Interstitial ordering on the ABC-stacked triangular lattice, with a hard core, V₄, V₅ and V₆

The infinite ABC-stacked triangular lattice consists of the integer points (x, y, z) with x − y ≡ z mod 3, with metric R² = x² + xy + y² + 4z². Each site has an occupation n = 0 or 1, and H = Σ V nᵢnⱼ, counting each pair once, with couplings labelled by symmetry class. No two particles may form a pair of class 1, 2 or 3. The particles model guest atoms in the galleries of a layered oxide, ignoring any lower symmetry of the host.

class | R² | example | pairs per site
1 | 3 | (0,0,0) to (1,1,0) | 3
2 | 5 | (0,0,0) to (1,0,1) | 3
3 | 8 | (0,0,0) to (0,2,1) | 3
4 | 9 | (0,0,0) to (3,0,0) | 3
5 | 11 | (0,0,0) to (2,1,1) | 6
6 | 12 | (0,0,0) to (2,2,0) | 3

Bound the least energy per site E₀ at each filling θ from 0 to close packing, for (V₄, V₅, V₆) = (20, −5, 16), (3, 2, −2), (6, 2, 3), (12, 3, 11), (12, 9, 5) and (5, 1, 1).

With spatial averages θ = ⟨n⟩ and P = ⟨nᵢnⱼ⟩, the energy per site is E = 3V₄P₄ + 6V₅P₅ + 3V₆P₆. An inequality that holds in every state of a small cluster can be averaged over all the cluster's symmetry images. That makes it a linear constraint on these moments in any configuration, periodic or not. Below, a, b, c, … are the values on a cluster's sites, in order, and brackets give the classes of their pairs. Coexisting domains of two structures attain the chord between their points (θ, E). Kanamori's method proves a chord to be E₀ by writing E minus the chord as a sum of nonnegative terms.

For (20, −5, 16), E = 60P₄ − 30P₅ + 48P₆. A search of periodic cells suggests these structures, with moments (θ, P₄, P₅, P₆):
I: the empty lattice; (0, 0, 0, 0); E = 0
II: particles only where 2x − y ≡ 0 mod 7 (7-site cell); (1/7, 0, 1/14, 0); E = −15/7
III: particles only at (0,0,0), (2,1,1), with periods (3,−2,−1), (1,2,−1), (5,0,2) (12-site cell); (1/6, 0, 1/12, 1/18); E = 1/6

On the triangle a (0,0,0), b (−1,2,0), c (2,1,1) [ab excluded; ac, bc in class 5], the integer N = a+b−c has ⟨N⟩ = θ and ⟨N²⟩ = 3θ − 4P₅, so N(N−1) ≥ 0 gives L₁ = θ − 2P₅ ≥ 0.
Chord I–II is exact, as E + 15θ = 15L₁ + 60P₄ + 48P₆ ≥ 0.
On the 7-site cluster a (1,−2,0), b (2,−1,0), c (0,0,0), d (3,0,0), e (1,1,0), f (−1,2,0), g (1,0,1) [ab, ac, ag, bc, bd, be, bg, ce, cf, cg, de, dg, ef, eg, fg excluded; ae, bf, cd in 4; ad, af, df in 6], N = a+b+c+d+e+f+g has ⟨N⟩ = 7θ and ⟨N²⟩ = 7θ + 6P₄ + 6P₆, so (N−1)(N−2) ≥ 0 gives L₂ = 1 − 7θ + 3P₄ + 3P₆ ≥ 0.
Chord II–III is exact, as E − (97θ − 16) = 15L₁ + 16L₂ + 12P₄ ≥ 0.
On the octahedron a (0,0,0), b (1,1,0), c (−1,2,0), d (1,0,1), e (−1,1,1), f (0,2,1) [all pairs excluded], only one particle fits, so L₃ = 1 − 6θ ≥ 0.
Also 1/6 − θ = (1/6)L₃, so III is close-packed.

So at chemical potential μ the ground state has θ = 1/7 for −15 < μ < 97. A linear program at fixed θ also bounds E₀, starting from the range that the one-site moment leaves each term alone (Fréchet's inequalities). The table gives its bound at the θ of II and III as larger clusters are admitted, and the worst gap there, relative to |E| = 15/7 of II.

θ | 1/7 | 1/6 | gap
each term alone (Fréchet) | −30/7 | −5 | 241%
plus L on ≤ 3 sites | −15/7 | −5/2 | 124%
plus L on ≤ 6 sites | −15/7 | −5/2 | 124%
plus L on ≤ 7 sites | −15/7 | 1/6 | 0

For (3, 2, −2), E = 9P₄ + 12P₅ − 6P₆. The candidates are:
I: θ = 0, E = 0
IV: particles only at (0,0,0), with periods (4,−2,0), (2,2,0), (2,0,2) (8-site cell); (1/8, 0, 0, 1/8); E = −3/4
III: θ = 1/6, E = 2/3

On a (1,−1,−1), b (2,0,−1), c (1,−2,0), d (2,−1,0), e (0,0,0), f (3,0,0), g (−2,1,0), k (1,1,0), l (−1,2,0), m (0,3,0), o (−1,1,1), p (0,2,1), add these lines, whose means follow the arrows:
  c + d + f + g + l + m → 6θ
  −(ck + ef + em + gk) − 2dl → −6P₄
  −(ag + al + bl + bm + co + do + dp + fp) → −8P₅
  −(cf + cl + dg + dm + fl + gm) → −6P₆
Over 89 allowed states the least sum is 0, so L₄ = 3θ − 3P₄ − 4P₅ − 3P₆ ≥ 0.
Chord I–IV is exact, as E + 6θ = 2L₄ + 15P₄ + 20P₅ ≥ 0.
On a (0,0,0), b (1,1,0), c (−1,2,0), d (0,3,0), e (1,0,1), f (−1,1,1), g (2,1,1), k (0,2,1) [ab, ac, ae, af, ak, bc, bd, be, bf, bg, bk, cd, ce, cf, ck, dg, dk, ef, eg, ek, fk, gk excluded; ad, fg in 4; ag, cg, de, df in 5], N = a+b+c+d+e+f+g+k has ⟨N⟩ = 8θ and ⟨N²⟩ = 8θ + 4P₄ + 8P₅, so (N−1)(N−2) ≥ 0 gives L₅ = 1 − 8θ + 2P₄ + 4P₅ ≥ 0.
Chord IV–III is exact, as E − (34θ − 5) = 2L₄ + 5L₅ + 5P₄ ≥ 0.
So θ = 1/8 for −6 < μ < 34.

For (6, 2, 3), E = 18P₄ + 12P₅ + 9P₆. The candidates are:
I: θ = 0, E = 0
V: particles only where x − 2y + z ≡ 0 mod 11 (11-site cell); (1/11, 0, 0, 0); E = 0
VI: particles only at (0,0,0), with periods (−1,3,−1), (4,−1,−1), (0,1,2) (9-site cell); (1/9, 0, 1/54, 0); E = 2/9
II: θ = 1/7, E = 6/7
III: θ = 1/6, E = 3/2

Chord I–V is exact, as E = 18P₄ + 12P₅ + 9P₆ ≥ 0.
On a (1,−1,−1), b (−1,0,−1), c (2,0,−1), d (0,1,−1), e (1,2,−1), f (1,−2,0), g (−1,−1,0), k (2,−1,0), l (0,0,0), m (3,0,0), o (−2,1,0), p (1,1,0), r (−1,2,0), s (2,2,0), t (0,3,0), u (0,−1,1), v (1,0,1), w (−1,1,1), β (2,1,1), γ (0,2,1), add:
  −2(a + b + c + e + f + g + m + o + s + t + u + w + β + γ) − 4(k + l + p + r) → −44θ
  4kr + 3(ae + bc + uγ + wβ) + 2(fo + fp + gk + gr + ks + lm + lt + mt + op + rs) → 36P₄
  2(ao + ar + bk + bp + cr + ct + df + dg + dm + ds + ek + el + fw + gv + kw + kγ + lβ + mγ + ov + pu + ru + rβ + sv + tv) → 48P₅
  2(be + fr + gp + ko + kt + ls + mr + uβ) → 16P₆
  2(au + bu + bw + cβ + eβ + eγ) − 2(av + cv + dw + dγ) − 4dv → 0, in a further class 7′, with R² = 17
  2(aw + cγ) − (bv + du + dβ + ev) → 0, in a further class 8, with R² = 20
Over 346 allowed states the least sum is −4, so L₆ = 1 − 11θ + 9P₄ + 12P₅ + 4P₆ ≥ 0.
Chord V–VI is exact, as E − (11θ − 1) = L₆ + 9P₄ + 5P₆ ≥ 0.
On a (2,−1,0), b (0,0,0), c (3,0,0), d (1,1,0), e (−1,2,0), f (2,2,0), g (0,3,0), k (1,0,1), l (2,1,1), m (0,2,1) [ab, ac, ad, ak, al, bd, be, bk, bm, cd, cf, ck, cl, de, df, dg, dk, dl, dm, eg, ek, em, fg, fl, fm, gl, gm, kl, km, lm excluded; ae, af, bc, bg, cg, ef in 4; am, bl, cm, el, fk, gk in 5; ag, bf, ce in 6], N = a+b+c+d+e+f+g+k+l+m has ⟨N⟩ = 10θ and ⟨N²⟩ = 10θ + 12P₄ + 12P₅ + 6P₆, so (N−1)(N−2) ≥ 0 gives L₇ = 1 − 10θ + 6P₄ + 6P₅ + 3P₆ ≥ 0.
Chord VI–II is exact, as E − (20θ − 2) = 2L₇ + 6P₄ + 3P₆ ≥ 0.
Chord II–III is exact, as E − (27θ − 3) = 3L₁ + 3L₇ ≥ 0.
So θ = 1/11 for 0 < μ < 11, θ = 1/9 for 11 < μ < 20 and θ = 1/7 for 20 < μ < 27.

For (12, 3, 11), E = 36P₄ + 18P₅ + 33P₆. The candidates are:
I: θ = 0, E = 0
V: θ = 1/11, E = 0
VI: θ = 1/9, E = 1/3
II: θ = 1/7, E = 9/7
VII: particles only where 2x − y + z ≡ 0 mod 6 (6-site cell); (1/6, 1/18, 1/18, 0); E = 3

Chord I–V is exact, as E = 36P₄ + 18P₅ + 33P₆ ≥ 0.
Chord V–VI is exact, as E − ((33/2)θ − 3/2) = (3/2)L₆ + (45/2)P₄ + 27P₆ ≥ 0.
Chord VI–II is exact, as E − (30θ − 3) = 3L₇ + 18P₄ + 24P₆ ≥ 0.
Chord II–VII is exact, as E − (72θ − 9) = 6L₂ + 3L₇ + 6P₆ ≥ 0.
So θ = 1/11 for 0 < μ < 33/2, θ = 1/9 for 33/2 < μ < 30 and θ = 1/7 for 30 < μ < 72. At θ = 1/6 the linear program's bound, with Fréchet's inequalities always kept, drops from 3 to 5/2 without L₂. No other single L matters there.

For (12, 9, 5), E = 36P₄ + 54P₅ + 15P₆. The candidates are:
I: θ = 0, E = 0
V: θ = 1/11, E = 0
VIII: particles only where y + 4z ≡ 0 mod 8 (8-site cell); (1/8, 1/24, 0, 0); E = 3/2
VII: θ = 1/6, E = 5

Chord I–V is exact, as E = 36P₄ + 54P₅ + 15P₆ ≥ 0.
On a (2,−1,0), b (0,0,0), c (3,0,0), d (1,1,0), e (−1,2,0), f (2,2,0), g (0,3,0), k (2,−2,1), l (0,−1,1), m (3,−1,1), o (1,0,1), p (−1,1,1), r (2,1,1), s (0,2,1), t (1,−1,2), u (2,0,2), v (0,1,2), w (1,2,2), add:
  w − (a + b + k + l + m + o + p + r + s + t + u + v) → −11θ
  cg + ef + kp + kr + lm + ls + ms + pr + tw → 9P₄
  ap + as + bm + br + ck + dk + dl + el + kv + lu + mv + pu + rt + st → 14P₅
  ks + lr + mp → 3P₆
  at + au + bt + bv − (fw + gw) − 2dw → 0, in class 7′
  av + bu − (cw + ew) → 0, in class 8
Over 269 allowed states the least sum is −1, so L₈ = 1 − 11θ + 9P₄ + 14P₅ + 3P₆ ≥ 0.
Chord V–VIII is exact, as E − (44θ − 4) = 3L₆ + L₈ + 4P₅ ≥ 0.
On a (2,−1,0), b (0,0,0), c (1,1,0), d (−1,2,0), e (0,3,0), f (1,0,1), g (−1,1,1), k (2,1,1), l (0,2,1) [ab, ac, af, ak, bc, bd, bf, bg, bl, cd, ce, cf, cg, ck, cl, de, df, dg, dl, ek, el, fg, fk, fl, gl, kl excluded; ad, be, gk in 4; ag, al, bk, dk, ef, eg in 5; ae in 6], N = a+b+c+d+e+f+g+k+l has ⟨N⟩ = 9θ and ⟨N²⟩ = 9θ + 6P₄ + 12P₅ + 2P₆, so (N−1)(N−2) ≥ 0 gives L₉ = 1 − 9θ + 3P₄ + 6P₅ + P₆ ≥ 0.
Chord VIII–VII is exact, as E − (84θ − 9) = 3L₇ + 6L₉ ≥ 0.
So θ = 1/11 for 0 < μ < 44 and θ = 1/8 for 44 < μ < 84.

For (5, 1, 1), E = 15P₄ + 6P₅ + 3P₆. The candidates are:
I: θ = 0, E = 0
V: θ = 1/11, E = 0
VI: θ = 1/9, E = 1/9
III: θ = 1/6, E = 2/3

Chord I–V is exact, as E = 15P₄ + 6P₅ + 3P₆ ≥ 0.
Chord V–VI is exact, as E − ((11/2)θ − 1/2) = (1/2)L₆ + (21/2)P₄ + P₆ ≥ 0.
Chord VI–III is exact, as E − (10θ − 1) = L₇ + 9P₄ ≥ 0.
So θ = 1/11 for 0 < μ < 11/2 and θ = 1/9 for 11/2 < μ < 10.

The searches whose results were kept took 0.7 s, with candidate clusters and inequalities already listed.